Ground-state bootstrap of a Kerr oscillator with one-photon driving

A bosonic mode a has, with no cut-off on the number of quanta,
  H = a†²a² − a†a − 2(a† + a).
Bound its lowest eigenvalue E₀ on both sides.

Bounds, including derived ones, are rounded outwards (lower ones down, upper ones up). Widths and growth factors come from the printed numbers, and keep two significant digits.

Means are taken in a ground state, averaged over complex conjugation, so they are real. The equation of motion is
  [a, H] = 2a†a² − a − 2
For y(m, n) = ⟨a†ᵐaⁿ⟩, stationarity is the recursion
  2(m − n) y(m + 1, n + 1) + (m − n)(m + n − 2) y(m, n) + 2n y(m, n − 1) − 2m y(m − 1, n) = 0
Some of its first cases, as ⟨[O, H]⟩ = 0, are
  O = a: 2⟨a†a²⟩ − ⟨a⟩ − 2 = 0
  O = a²: 4⟨a†a³⟩ − 4⟨a⟩ = 0
  O = a†a²: 2⟨a†²a³⟩ + ⟨a†a²⟩ + 2⟨a²⟩ − 4⟨a†a⟩ = 0
  O = a³: 6⟨a†a⁴⟩ + 3⟨a³⟩ − 6⟨a²⟩ = 0
No operator lowers the ground energy, so ⟨O†[H, O]⟩ ≥ 0:
  O = a: −2⟨a†²a²⟩ + ⟨a†a⟩ + 2⟨a⟩ ≥ 0
  O = a†: 2⟨a†²a²⟩ + 3⟨a†a⟩ − 2⟨a⟩ − 1 ≥ 0
  O = a†a: 2⟨a⟩ ≥ 0
  O = a²: −4⟨a†³a³⟩ + 4⟨a†a²⟩ ≥ 0
  O = a†²: 4⟨a†³a³⟩ + 24⟨a†²a²⟩ − 4⟨a†a²⟩ + 24⟨a†a⟩ − 8⟨a⟩ ≥ 0

For a short certificate, H equals −4.72 + v†Gv, where the positive pivots of G's Gaussian elimination show that it is a sum of squares:
  v = (a², a†a, a, a†, 1), G = [0.2786, 0, −0.4868, 0, 0.2879; 0, 0.7214, 0.7637, −0.2769, −1.754; −0.4868, 0.7637, 1.6775, −0.2879, −2.387; 0, −0.2769, −0.2879, 0.1091, 0.6639; 0.2879, −1.754, −2.387, 0.6639, 4.6109], pivots ≈ 0.28, 0.72, 0.018, 0.0013, 0.0068
So E₀ ≥ −4.72.

By themselves, squares O†O with O above degree 2 add nothing, since their leading terms can't cancel. They count in the rows that impose both ⟨O†O⟩ ≥ 0 and ⟨O†[H, O]⟩ ≥ 0. The table has the least and greatest ⟨H⟩ that the constraints allow, for all O up to a degree, from exactly checked semidefinite duals. The width between them is relative to 0.527, the best upper bound's gain over the best coherent state, whose energy is about −4.175.

constraints | free moments | lower | upper | width | seconds
squares only | 8 | −4.7039 | none | — | 0.02
both, degree 2 | 7 | −4.7039 | −4.490 | 0.41 | 0.03
both, degree 3 | 10 | −4.7020892 | −4.7020859 | 6.3×10⁻⁶ | 0.07
both, degree 4 | 13 | −4.702088135 | −4.702088134 | 1.9×10⁻⁹ | 0.1

A trial state with 70 oscillator states gives E₀ ≤ −4.702088134. With constraints left out at degree 3, each bound's distance from the opposite end of the best interval, [−4.702088135, −4.702088134], grows by the factor in brackets:

restriction | lower | upper
O above degree 2 only annihilates | −4.7032 (×1000) | −4.6940 (×3600)
O above degree 2 has at most one creation operator | −4.70280 (×670) | −4.6990 (×1400)
⟨O†[H, O]⟩ ≥ 0 only to degree 2, stationarity kept | −4.70231 (×210) | −4.6997 (×1100)
⟨O†O⟩ only to degree 2 | −4.7032 (×1000) | −4.6941 (×3600)

With ⟨H⟩ at most the trial state's energy, the constraints bound other means, beside uncertified values.

mean of | certified at degree 3 | an optimum with squares only
a†a | [1.61455, 1.61457] | 1.62
a†²a² | [1.70645, 1.70647] | 1.70
a† + a | [2.39699, 2.39700] | 2.40
a†² + a² | [2.15771, 2.15772] | 2.15

The best coherent state, rounded to a = 1.2, gives E₀ ≤ −4.166. On the Fock states |0⟩, |1⟩, |2⟩, |3⟩, |4⟩,
  H = [0, −2, 0, 0, 0; −2, −1, −2√2, 0, 0; 0, −2√2, 0, −2√3, 0; 0, 0, −2√3, 3, −4; 0, 0, 0, −4, 8],
and the vector (0.43, 1, 1, 0.54, 0.17) gives E₀ ≤ −4.688. The ratio ⟨a†²a²⟩/⟨a†a⟩² is in [0.6546, 0.6547], so the number distribution is narrower than Poisson's. The variance of a + a† is in [0.6412, 0.6413], below the vacuum's 1.